A lower bound from overlapping impurity models for a C₁₃H₁₃ anion with one hexagon in the Hubbard model

The neutral parent is C₁₃H₁₃, with the SMILES [CH2]c1cccc(C=CC(=C)C=C)c1. Its 13 carbons, numbered in that order, have one π orbital each, and the 13 bonds are 1–2–…–10, 11–12, 2–13, 6–13 and 9–11. The Hamiltonian is H = −t Σ hᵢⱼ + U Σ nᵢ↑nᵢ↓, where hᵢⱼ = Σσ (c†ᵢσ cⱼσ + h.c.) hops along a bond. Here t = 1 and U = 1.5, so energies are in units of t.

We bound E₀, the lowest energy of this finite lattice model with 14 π electrons, by writing H as small impurity models plus free electrons.

Bounds are rounded outwards (lower ones down, upper ones up). Gaps and their percentages come from the printed numbers.

The Hückel levels are ±2.222, ±1.927, ±1.458, ±1.156, ±0.832, ±0.441 and 0, so 14 free electrons close a shell below a gap of 0.441. The best determinant found gives −10.328 and a matrix-product state of bond dimension 320 gives E₀ ≤ −10.884. The difference, 0.556, serves as the correlation energy.

Let P be the spin-summed density matrix of free electrons at a temperature τ. For τ = 0.3, the best of seven tried for single atoms, the chemical potential is 0.21 and the occupations, each rounded from its full value, are over 1.99 (×2), 1.99, 1.98, 1.94, 1.79, 1.33, 0.63, 0.22, 0.08, 0.03, 0.01 and under 0.01. In P, atom i is tied to just one other orbital, its bath fᵢ ∝ Σ Pᵢⱼcⱼ over j ≠ i. Since 1.5n↑n↓ = 0.75(n − 1)² + 0.75(n − 1), we take from H, for each atom, the two-orbital piece 0.75(nᵢ − 1)² − vΣσ(c†ᵢσfᵢσ + h.c.) + a(nᵢ − 1) + b(Σσ f†ᵢσfᵢσ − 1), with fᵢ normalized. What remains has no interaction, and the lowest energies of all the parts add up to a lower bound, although the fᵢ overlap. A piece's lowest energy is taken over all electron numbers. Below, fᵢ is row i of 100P, rounded and without its smallest entries; v, a and b are tuned; and the slack is the piece's mean in the trial state less its bound.

atom | fᵢ ∝ | v | a | b | energy ≥ | slack
1 | 62c₂ − 11c₄ − 10c₁₃ − 9c₃ + 8c₅ − 8c₆ + 3c₈ | 0.22 | −0.48 | −0.02 | −0.2468 | 0.073
2 | 62c₁ + 53c₁₃ + 51c₃ − 19c₅ − 5c₇ | 0.96 | −0.53 | −0.38 | −1.5852 | 0.030
3 | 65c₄ + 51c₂ − 21c₆ − 9c₁ + 8c₈ − 6c₅ + 4c₇ − 3c₁₀ | 0.27 | −0.39 | −0.18 | −0.2919 | 0.064
4 | 65c₃ + 64c₅ − 23c₁₃ − 11c₁ − 8c₇ | 0.65 | −0.37 | −0.26 | −0.9806 | 0.021
5 | 64c₄ + 54c₆ − 19c₂ − 13c₈ + 8c₁ − 6c₃ + 5c₁₀ − 4c₇ + 3c₁₁ − 3c₁₃ | 0.28 | −0.38 | −0.19 | −0.3067 | 0.063
6 | 58c₁₃ + 54c₅ + 48c₇ − 21c₃ − 8c₁ − 8c₉ − 4c₈ + 4c₁₂ + 3c₁₀ | 0.54 | −0.37 | −0.27 | −0.7705 | 0.036
7 | 68c₈ + 48c₆ − 18c₁₀ − 10c₁₁ − 8c₄ − 5c₂ − 5c₁₃ + 4c₃ − 4c₅ − 4c₉ + 4c₁₂ | 0.34 | −0.41 | −0.25 | −0.4074 | 0.072
8 | 68c₇ + 49c₉ − 15c₁₃ − 13c₅ − 13c₁₂ + 8c₃ − 7c₁₀ − 4c₆ + 3c₁ | 0.33 | −0.39 | −0.23 | −0.3899 | 0.057
9 | 66c₁₀ + 49c₈ + 45c₁₁ − 8c₆ − 5c₁₂ − 4c₇ | 0.5 | −0.48 | −0.39 | −0.6949 | 0.057
10 | 66c₉ − 21c₁₂ − 18c₇ − 7c₈ + 5c₅ − 5c₁₁ + 5c₁₃ − 3c₃ + 3c₆ | 0.17 | −0.39 | −0.09 | −0.1471 | 0.088
11 | 80c₁₂ + 45c₉ − 10c₇ − 5c₁₀ + 3c₅ + 3c₁₃ | 0.54 | −0.33 | −0.27 | −0.7691 | 0.028
12 | 80c₁₁ − 21c₁₀ − 13c₈ − 5c₉ + 4c₆ + 4c₇ | 0.33 | −0.38 | −0.24 | −0.3885 | 0.034
13 | 58c₆ + 53c₂ − 23c₄ − 15c₈ − 10c₁ − 5c₇ + 5c₁₀ − 3c₅ + 3c₁₁ | 0.3 | −0.4 | −0.21 | −0.3405 | 0.069

The 13 pieces add up to at least −7.3191. H's one-body matrix less theirs has eigenvalues e = −0.620, −0.261, 0.212, 0.536, 0.542, 0.566, 0.568, 0.571, 0.680, 0.766, 1.105, 1.676 and 1.938, and the remainder is Σ e(n − 1) over those orbitals, plus (U/2)(14 − 13) = 0.75. With 14 electrons Σ e(n − 1) is at least −5.194, so E₀ ≥ 0.75 − 5.194 − 7.3191 = −11.7631. The 13 pieces' slacks add up to 0.692, which is 79% of the 0.8791 between this and the upper bound. The pieces take so much hopping that the gap at the Fermi level shrinks from 0.441 to almost nothing in the remainder.

With P unrounded, τ sets how far the baths reach. A piece can also be a bond with its baths (orthogonalized to it and each other), any one-body terms and tuned shares of U. Each bound is found and verified in about 0.3 s for atoms and 1.0 s for bonds, and gaps are shares of the correlation energy.

τ | neighbours' share of Σ Pᵢⱼ², i ≠ j | E₀ ≥ from 13 atoms | gap | E₀ ≥ from 13 bonds | gap
0.1 | 86% | −11.781 | 161% | −11.164 | 50%
0.2 | 90% | −11.758 | 157% | −11.185 | 54%
0.3 | 92% | −11.745 | 155% | −11.194 | 56%
0.5 | 96% | −11.783 | 162% | −11.195 | 56%
0.7 | 98% | −11.892 | 181% | −11.196 | 56%
1 | 99% | −12.025 | 205% | −11.220 | 60%
2 | 99.9% | −12.176 | 232% | −11.279 | 71%

Without baths, the bounds and gaps are −14.572 (663%) for atoms, −13.158 (409%) for bonds, −12.177 (233%) for triples and −11.432 (99%) for connected sets of four. At best, −11.164 ≤ E₀ ≤ −10.884. At other U, the best of those temperatures give:

U | best determinant | E₀ ≤ | τ | E₀ ≥ from atoms | gap | τ | E₀ ≥ from bonds | gap
0.5 | −14.151 | −14.213 | 0.1 | −14.350 | 221% | 0.1 | −14.252 | 63%
1 | −12.237 | −12.484 | 0.1 | −12.933 | 182% | 0.1 | −12.613 | 52%
2 | −8.505 | −9.406 | 0.5 | −10.595 | 132% | 0.7 | −9.852 | 50%
4 | −2.873 | −4.552 | 1 | −6.717 | 129% | 1 | −5.432 | 52%
8 | 3.769 | 2.144 | 2 | −0.849 | 184% | 2 | 0.742 | 86%